Do 5fδ and 5gφ cross in NaHe¹²⁺?

An electron in ℝ³ has H = −½Δ − 11/r_A − 2/r_B in atomic units, with A and B fixed R apart. In ξ = (r_A+r_B)/R and η = (r_B−r_A)/R, the level 5fδ has axial angular momentum m = 2, one node in ξ and one node in η, and 5gφ has m = 3, no node in ξ and one node in η (the names are those of the united atom). Are their energies E(R) ever equal?

Bounds are rounded outwards (lower ones down, upper ones up). The column "apart by at least" and the percentage come from the printed bounds.

5fδ starts from charge 13's 5f as −169/50. 4dδ and 5fδ never cross, so at large R they end at −121/32 (n = 4 on A) and −121/50 (n = 5 on A), 5fδ with parabolic numbers n₁ = 1, n₂ = 1. There it is about −121/50 − 2/R.
5gφ starts from charge 13's 5g as −169/50 + 0.03004R². 4fφ and 5gφ never cross, so at large R they end at −121/32 (n = 4 on A) and −121/50 (n = 5 on A), 5gφ with parabolic numbers n₁ = 0, n₂ = 1. There it is about −121/50 − 2/R − 15/(11R²).
These series put 5fδ lower at small R and 5gφ lower at large R.

With E = −2p²/R², 2r_Ar_B(H−E) is the sum of X = −∂(ξ²−1)∂ + m²/(ξ²−1) + p²(ξ²−1) − 13Rξ on ξ > 1 and Y = −∂(1−η²)∂ + m²/(1−η²) + p²(1−η²) − 9Rη on |η| < 1. 5fδ pairs X's second eigenvalue α with Y's second β, and 5gφ the lowest with the second. As α + β grows with p and vanishes at the level, a level is above a trial energy exactly when its α + β > 0 there. On Laguerre and Legendre series, X and Y are diagonal plus a sum of squares. Dropping the squares beyond a cut gives exact floors under α and β, and zeroing the coefficients beyond it gives ceilings.
At R = 0.5 and p = 0.6493, 5fδ has α ≤ −12.283 and β ≤ 12.277, so α + β ≤ −0.006; 5gφ has α ≥ −20.255 and β ≥ 20.260, so α + β ≥ 0.005. So 5fδ < −2(0.6493/0.5)² < 5gφ.
At R = 0.8 and p = 1.036, 5fδ has α ≥ −12.671 and β ≥ 12.685, so α + β ≥ 0.014; 5gφ has α ≤ −20.685 and β ≤ 20.663, so α + β ≤ −0.022. So 5gφ < −2(1.036/0.8)² < 5fδ.
Hence they cross between 0.5 and 0.8. At 0.8, cuts at N Laguerre and L Legendre terms give:
N | L | 5gφ | 5fδ | apart by at least | time
3 | 3 | [−3.58, −3.34] | [−3.67, −3.27] | overlap | 10 ms
4 | 5 | [−3.35756, −3.35731] | [−3.35226, −3.35151] | 0.00505 | 10 ms
4 | 7 | [−3.35733, −3.35731] | [−3.35154, −3.35153] | 0.00577 | 10 ms

Bisecting [0.5, 0.8], with cuts that enclose each level to 1/30 of their difference before rounding:
R | 5fδ | 5gφ | lower | N, L (each the larger of the two levels')
0.6 | [−3.36887, −3.36886] | [−3.36798, −3.36795] | 5fδ | 4, 6
0.7 | [−3.3614, −3.3613] | [−3.3632, −3.3631] | 5gφ | 4, 6
0.65 | [−3.36541, −3.36540] | [−3.36567, −3.36566] | 5gφ | 5, 6
0.62 | [−3.36756, −3.36754] | [−3.36709, −3.36706] | 5fδ | 4, 6
0.64 | [−3.3661411, −3.3661410] | [−3.3661474, −3.3661472] | 5gφ | 6, 7
0.63 | [−3.36686, −3.36685] | [−3.36662, −3.36661] | 5fδ | 5, 6
0.635 | [−3.36651, −3.36650] | [−3.36639, −3.36638] | 5fδ | 5, 6
0.638 | [−3.366287, −3.366285] | [−3.366243, −3.366241] | 5fδ | 5, 7
A crossing lies in [0.638, 0.64], a range of 0.31%. The product RE falls as R grows, by the virial theorem, so the energy there is between 0.64×(−3.3662)/0.638 ≥ −3.377 and 0.638×(−3.3662)/0.64 ≤ −3.355, using long cuts for 5fδ's floor at 0.64 and its ceiling at 0.638.

There, uncertified, 5fδ has kinetic energy 3.320, ⟨ξ⟩ = 4.50 and ⟨η⟩ = 0.02 in its eigenfunctions of X and Y, and 5gφ has 3.336, 5.56 and 0.03, so the slopes differ by 0.016/0.638 ≈ 0.025.

Since RE falls, on a stretch [x, y] the difference 5fδ − 5gφ is at least (y × 5fδ's floor at y − x × 5gφ's ceiling at x)/y:
on [1.48, 1.5], (1.48×3.29 − 1.5×3.236)/1.5 ≥ 0.0101;
on [1.461, 1.48], (1.461×3.293 − 1.48×3.24)/1.48 ≥ 0.0107;
on [1.443, 1.461], (1.443×3.295 − 1.461×3.244)/1.461 ≥ 0.0104;
on [1.426, 1.443], (1.426×3.297 − 1.443×3.247)/1.443 ≥ 0.0111;
on [1.409, 1.426], (1.409×3.299 − 1.426×3.251)/1.426 ≥ 0.00867;
on [1.393, 1.409], (1.393×3.301 − 1.409×3.254)/1.409 ≥ 0.00951;
on [1.377, 1.393], (1.377×3.303 − 1.393×3.257)/1.393 ≥ 0.00806;
on [0.8, 0.8011], (0.8×3.3573 − 0.8011×3.3515)/0.8011 ≥ 0.00119.
With 140 more such stretches, not shown, that excludes a crossing from 0.8 to 1.5.